Ground-state bootstrap of an anharmonic well in a magnetic field

A spinless particle of unit mass and charge moves in ℝ³, with ħ = 1, in a uniform field B = 1 along z. H = ½(p − A)² + V, with A = ½B(−y, x, 0) and
  V = −0.5(x² + y² + z²) + (x² + y² + z²)² − (x²y² + x²z² + y²z²) − 2x.
Bound the ground energy E₀ on both sides.

Bounds, including those on V and trial energies, are rounded outwards (lower ones down, upper ones up). Widths and growth factors come from the printed numbers.

Expanded,
  H = 0.5p_x² + 0.5p_y² + 0.5p_z² − 0.5xp_y + 0.5yp_x + x⁴ + x²y² + x²z² + y⁴ + y²z² + z⁴ − 0.375x² − 0.375y² − 0.5z² − 2x.
Means are averaged over the symmetries z → −z; y → −y with complex conjugation. The equations of motion are
  i[H, x] = p_x + 0.5y
  i[H, y] = p_y − 0.5x
  i[H, z] = p_z
  i[H, p_x] = 0.5p_y − 4x³ − 2xy² − 2xz² + 0.75x + 2
  i[H, p_y] = −0.5p_x − 2x²y − 4y³ − 2yz² + 0.75y
  i[H, p_z] = −2x²z − 2y²z − 4z³ + z
and stationarity gives
  O = y: ⟨p_y⟩ − 0.5⟨x⟩ = 0
  O = p_x: 0.5⟨p_y⟩ − 4⟨x³⟩ − 2⟨xy²⟩ − 2⟨xz²⟩ + 0.75⟨x⟩ + 2 = 0
  O = xy: ⟨xp_y⟩ + ⟨yp_x⟩ − 0.5⟨x²⟩ + 0.5⟨y²⟩ = 0
  O = xp_x: ⟨p_x²⟩ + 0.5⟨xp_y⟩ + 0.5⟨yp_x⟩ − 4⟨x⁴⟩ − 2⟨x²y²⟩ − 2⟨x²z²⟩ + 0.75⟨x²⟩ + 2⟨x⟩ = 0
  O = yp_y: ⟨p_y²⟩ − 0.5⟨xp_y⟩ − 0.5⟨yp_x⟩ − 2⟨x²y²⟩ − 4⟨y⁴⟩ − 2⟨y²z²⟩ + 0.75⟨y²⟩ = 0
No operator lowers the ground energy, so ⟨O†[H, O]⟩ ≥ 0:
  O = x − iy: −⟨xp_y⟩ + ⟨yp_x⟩ + 0.5⟨x²⟩ + 0.5⟨y²⟩ + 1 ≥ 0
  O = p_x + ip_y: −0.5⟨p_x²⟩ − 0.5⟨p_y²⟩ + 4⟨x³p_y⟩ − 2⟨x²yp_x⟩ + 2⟨xy²p_y⟩ + 2⟨xz²p_y⟩ − 4⟨y³p_x⟩ − 2⟨yz²p_x⟩ − 0.75⟨xp_y⟩ + 0.75⟨yp_x⟩ − 2⟨p_y⟩ + 7⟨x²⟩ + 7⟨y²⟩ + 2⟨z²⟩ − 0.75 ≥ 0
  O = p_x − ip_y: 0.5⟨p_x²⟩ + 0.5⟨p_y²⟩ − 4⟨x³p_y⟩ + 2⟨x²yp_x⟩ − 2⟨xy²p_y⟩ − 2⟨xz²p_y⟩ + 4⟨y³p_x⟩ + 2⟨yz²p_x⟩ + 0.75⟨xp_y⟩ − 0.75⟨yp_x⟩ + 2⟨p_y⟩ + 7⟨x²⟩ + 7⟨y²⟩ + 2⟨z²⟩ − 0.75 ≥ 0
  O = p_x − ix: −⟨p_x²⟩ + 0.5⟨xp_y⟩ − 0.5⟨yp_x⟩ − 4⟨x⁴⟩ − 2⟨x²y²⟩ − 2⟨x²z²⟩ + 6.75⟨x²⟩ + ⟨y²⟩ + ⟨z²⟩ + 2⟨x⟩ + 0.125 ≥ 0
  O = p_z − iz: −⟨p_z²⟩ − 2⟨x²z²⟩ − 2⟨y²z²⟩ − 4⟨z⁴⟩ + ⟨x²⟩ + ⟨y²⟩ + 7⟨z²⟩ ≥ 0
Products of x and p are Weyl-ordered.

The lowest Landau level and V ≥ −1.549, which a sum of squares proves, give E₀ ≥ −1.049. With mixed moments, H equals 0.87 + Σ v†Gv, where the positive pivots of G's Gaussian elimination show that it is a sum of squares:
  v = (p_y, ip_x, z², y², x², iy, x, 1), G = [0.5, −0.139, 0, 0, 0, −0.748, −0.25, 0; −0.139, 0.5, 0.228, 0.228, 0.455, 0.25, 0.604, −0.629; 0, 0.228, 1, 0.5, 0.5, 0.021, 0, −0.755; 0, 0.228, 0.5, 1, 0.5, 0.021, 0, −0.751; 0, 0.455, 0.5, 0.5, 1, 0.041, 0, −0.816; −0.748, 0.25, 0.021, 0.021, 0.041, 1.127, 0.422, −0.057; −0.25, 0.604, 0, 0, 0, 0.422, 1.257, −0.545; 0, −0.629, −0.755, −0.751, −0.816, −0.057, −0.545, 1.192], pivots ≈ 0.50, 0.46, 0.89, 0.72, 0.43, 0.0042, 0.0084, 0.026
    v†Gv = 0.5p_x² + 0.5p_y² − 0.5xp_y + 0.5yp_x + x⁴ + x²y² + x²z² + y⁴ + y²z² + z⁴ − 0.375x² − 0.375y² − 1.51z² − 2x − 0.16
  v = (ip_z, z), G = [0.5, 0.71; 0.71, 1.01], pivots ≈ 0.50, 0.0018
    v†Gv = 0.5p_z² + 1.01z² − 0.71
So E₀ ≥ 0.87.

By themselves, squares O†O with O above weight 2 add nothing, since their leading terms can't cancel. They count in the rows that impose both ⟨O†O⟩ ≥ 0 and ⟨O†[H, O]⟩ ≥ 0. The weights are 1 for x, y and z and 2 for each momentum. The table has the least and greatest ⟨H⟩ that the constraints allow, for all O up to a weight, from exactly checked semidefinite duals. The width between them is relative to E₀ − min V ≈ 2.83.

constraints | free moments | lower | upper | width | seconds
squares only | 24 | 0.89 | none | — | 0.03
both, weight 2 | 23 | 0.89 | 2.03 | 0.40 | 0.06
both, weight 3 | 63 | 1.2749 | 1.325 | 0.018 | 0.3
both, weight 4 | 131 | 1.281312 | 1.28210 | 2.8×10⁻⁴ | 3
both, weight 5 | 261 | 1.28135305 | 1.28135397 | 3.3×10⁻⁷ | 40

A trial state with 24 oscillator states a mode gives E₀ ≤ 1.28135314. With constraints left out at weight 3, each bound's distance from the opposite end of the best interval, [1.28135305, 1.28135314], grows by the factor in brackets:

restriction | lower | upper
momenta appear in no product | 1.259 (×3.5) | 1.98 (×16)
no O above weight 2 mixes variables | 1.247 (×5.3) | 1.374 (×2.1)
⟨O†[H, O]⟩ ≥ 0 only to weight 2, stationarity kept | 0.89 (×61) | 2.03 (×17)
⟨O†O⟩ only to weight 2 | 0.89 (×61) | 1.96 (×16)

With ⟨H⟩ at most the trial state's energy, the constraints bound other means, beside uncertified values.

mean of | certified at weight 3 | an optimum with squares only
L = xp_y − yp_x | [0.1525, 0.1624] | 0.13
x² + y² | [0.780, 0.794] | 0.81
x | [0.5484, 0.5564] | 0.48
x² − y² | [0.248, 0.265] | 0.13
(x² + y²)² | [1.009, 1.030] | 0.87

The trial states (x + iy)ᵐ exp(−(x² + y²)/4v − z²/1.04) have energies
  m = 0: 0.25/v + 17991/32500 − 0.23v + 7v² ≤ 1.928 at v = 0.27
  m = 1: 0.5/v + 1741/32500 − 0.46v + 21v² ≤ 3.233 at v = 0.23
At B = 0, weight 3 and a trial state put the ground energy in [1.2143, 1.2216], so the diamagnetic shift is in [0.05975, 0.06706]. In other fields, at weight 3:

B | E₀ | ⟨xp_y − yp_x⟩
0.5 | [1.229, 1.282] | [0.068, 0.091]
1.5 | [1.348, 1.394] | [0.236, 0.259]
2 | [1.446, 1.489] | [0.328, 0.353]